A one-dimensional mixture of four Bose gases and one Fermi gas with contact repulsion

Spinless particles fill an infinite line, with ħ = 1, total density 1 and pair potentials λc δ(x − x′). We bound the ground-state energy per particle, E, at λ = 0.05, 0.1, 1 and 2.

Species | Density | Mass | c with A | c with B | c with C | c with D | c with E
A (boson) | 0.1 | 1 | 4 | 2 | 2 | 1 | 2
B (boson) | 0.2 | 4 | 2 | 3 | 1 | 2 | 3
C (boson) | 0.1 | 4 | 2 | 1 | 6 | 3 | 3
D (boson) | 0.1 | 5 | 1 | 2 | 3 | 6 | 1
E (fermion) | 0.5 | 1.25 | 2 | 3 | 3 | 1 | –

Bounds on E and e(γ) are rounded outwards (lower ones down, upper ones up). Gaps come from the printed numbers.

A Lieb–Liniger gas of density n, inverse mass μ and coupling g has the energy density μn³e(γ)/2, with γ = g/(μn). Here e rises from γ at weak coupling to π²/3, and is enclosed from its integral equation, at the unrounded γ. The lowest state of any symmetry is bosonic, so this is a lower bound for any set of species that share μ and g. Split H into such pieces, where the μ's of those that hold a species add to at most its 1/mass, and the g's of those that hold a pair to at most its λc. The pieces' energies add to a lower bound. Like fermions never meet, so their coupling counts as ∞.

λ | Piece | n | μ | g | γ | e(γ) ≥ | Energy
0.05 | ABCDE | 1 | 0.022 | 0.05 | 2.27 | 1.141 | 0.01255
0.05 | ABE | 0.8 | 0.015 | 0.05 | 4.17 | 1.618 | 0.00621
0.05 | AC | 0.2 | 0.094 | 0.05 | 2.66 | 1.258 | 0.00047
0.05 | BE | 0.7 | 0.011 | 0.05 | 6.49 | 1.982 | 0.00374
0.05 | CD | 0.2 | 0.123 | 0.1 | 4.07 | 1.597 | 0.00079
0.05 | CE | 0.6 | 0.011 | 0.1 | 15.2 | 2.577 | 0.00306
0.05 | A | 0.1 | 0.869 | 0.05 | 0.575 | 0.4113 | 0.00018
0.05 | D | 0.1 | 0.055 | 0.15 | 27.3 | 2.858 | 0.00008
0.05 | E | 0.5 | 0.741 | ∞ | ∞ | 3.289 | 0.15232
So E ≥ 0.1794. Unused coupling: BD 0.05.
0.1 | ABCDE | 1 | 0.043 | 0.1 | 2.33 | 1.158 | 0.0249
0.1 | ABE | 0.8 | 0.029 | 0.1 | 4.31 | 1.646 | 0.0122
0.1 | AC | 0.2 | 0.074 | 0.1 | 6.76 | 2.014 | 0.0006
0.1 | BE | 0.7 | 0.022 | 0.1 | 6.49 | 1.982 | 0.0075
0.1 | CD | 0.2 | 0.11 | 0.2 | 9.09 | 2.242 | 0.0010
0.1 | CE | 0.6 | 0.023 | 0.2 | 14.5 | 2.551 | 0.0063
0.1 | A | 0.1 | 0.854 | 0.1 | 1.17 | 0.7201 | 0.0003
0.1 | D | 0.1 | 0.047 | 0.3 | 63.8 | 3.093 | 0.0001
0.1 | E | 0.5 | 0.683 | ∞ | ∞ | 3.289 | 0.1404
So E ≥ 0.193. Unused coupling: BD 0.1.
1 | ABCDE | 1 | 0.15 | 1 | 6.67 | 2.003 | 0.1502
1 | ABE | 0.8 | 0.065 | 0.72 | 13.8 | 2.524 | 0.0420
1 | ACE | 0.7 | 0.036 | 0.28 | 11.1 | 2.383 | 0.0147
1 | BE | 0.7 | 0.0314 | 1.28 | 58.2 | 3.075 | 0.0166
1 | CE | 0.6 | 0.06 | 1.72 | 47.8 | 3.031 | 0.0196
1 | A | 0.1 | 0.749 | 2 | 26.7 | 2.849 | 0.0011
1 | C | 0.1 | 0.004 | 3 | 7500 | 3.288 | 7×10⁻⁶
1 | D | 0.1 | 0.05 | 5 | 1000 | 3.276 | 0.0001
1 | E | 0.5 | 0.4576 | ∞ | ∞ | 3.289 | 0.0941
So E ≥ 0.338. Unused coupling: AB 0.28, AC 0.72, BD 1, CD 2.
2 | ABCDE | 1 | 0.2 | 2 | 10.0 | 2.310 | 0.2310
2 | ABE | 0.8 | 0.05 | 0.78 | 19.5 | 2.711 | 0.0347
2 | ACE | 0.7 | 0.05 | 0.59 | 16.9 | 2.637 | 0.0226
2 | AE | 0.6 | 0.076 | 0.626 | 13.7 | 2.519 | 0.0207
2 | A | 0.1 | 0.624 | 4.004 | 64.2 | 3.094 | 0.0010
2 | E | 0.5 | 0.424 | ∞ | ∞ | 3.289 | 0.0872
So E ≥ 0.397. Unused coupling: AB 1.22, AC 1.41, AE 0.004, BB 3.22, BD 2, BE 3.22, CC 9.41, CD 4, CE 3.41, DD 10.

From above, a group of species shares one Lieb–Liniger wavefunction, with μ averaged over its particles and g over its pairs. Groups that overlap are independent, and add the mean field λc n n′ for each two of their species. Separate domains divide the line; n is then the density inside one, and its energy is weighted by its share.

λ | Group | Domain (share) | n | μ | g | γ | e(γ) ≤ | Energy
0.05 | A | 1 (1) | 0.1 | 1 | 0.2 | 2.00 | 1.051 | 0.00053
0.05 | B | 1 (1) | 0.2 | 0.25 | 0.15 | 3.00 | 1.353 | 0.00135
0.05 | CD | 1 (1) | 0.2 | 0.225 | 0.225 | 5.00 | 1.769 | 0.00159
0.05 | E | 1 (1) | 0.5 | 0.8 | ∞ | ∞ | 3.290 | 0.16450
Mean field adds 0.03650, so E ≤ 0.2045.
0.1 | A | 1 (1) | 0.1 | 1 | 0.4 | 4.00 | 1.585 | 0.0008
0.1 | BCD | 1 (1) | 0.4 | 0.2375 | 0.2625 | 2.76 | 1.289 | 0.0098
0.1 | E | 1 (1) | 0.5 | 0.8 | ∞ | ∞ | 3.290 | 0.1645
Mean field adds 0.0670, so E ≤ 0.243.
1 | AD | 1 (0.77) | 20/77 | 0.6 | 3 | 19.3 | 2.706 | 0.0110
1 | E | 1 (0.77) | 50/77 | 0.8 | ∞ | ∞ | 3.290 | 0.2774
1 | BC | 2 (0.23) | 30/23 | 0.25 | 22/9 | 7.50 | 2.097 | 0.1338
Mean field adds 0.1948, so E ≤ 0.617.
2 | A | 1 (0.11) | 10/11 | 1 | 8 | 8.80 | 2.219 | 0.0917
2 | BCD | 2 (0.29) | 40/29 | 0.2375 | 5.25 | 16.0 | 2.610 | 0.2359
2 | E | 3 (0.6) | 5/6 | 0.8 | ∞ | ∞ | 3.290 | 0.4569
So E ≤ 0.785.

Method | λ = 0.05 | λ = 0.1 | λ = 1 | λ = 2
E ≥, pieces of one species (0.04 s per λ) | 0.1669 | 0.167 | 0.169 | 0.169
E ≥, pieces of up to two species (0.2 s) | 0.1731 | 0.180 | 0.274 | 0.303
E ≥, pieces of up to three species (0.4 s) | 0.1778 | 0.190 | 0.310 | 0.352
E ≥, pieces of up to four species (0.5 s) | 0.1789 | 0.192 | 0.330 | 0.383
E ≥, pieces of up to five species (0.5 s) | 0.1794 | 0.193 | 0.338 | 0.397
E ≤, all independent | 0.2050 | 0.244 | 0.930 | 1.690
E ≤, one group | 0.9788 | 0.979 | 0.979 | 0.979
E ≤, all apart | 0.3622 | 0.437 | 0.741 | 0.803
E ≤, best grouping | 0.2045 | 0.243 | 0.617 | 0.785
best gap/upper bound | 12% | 21% | 45% | 49%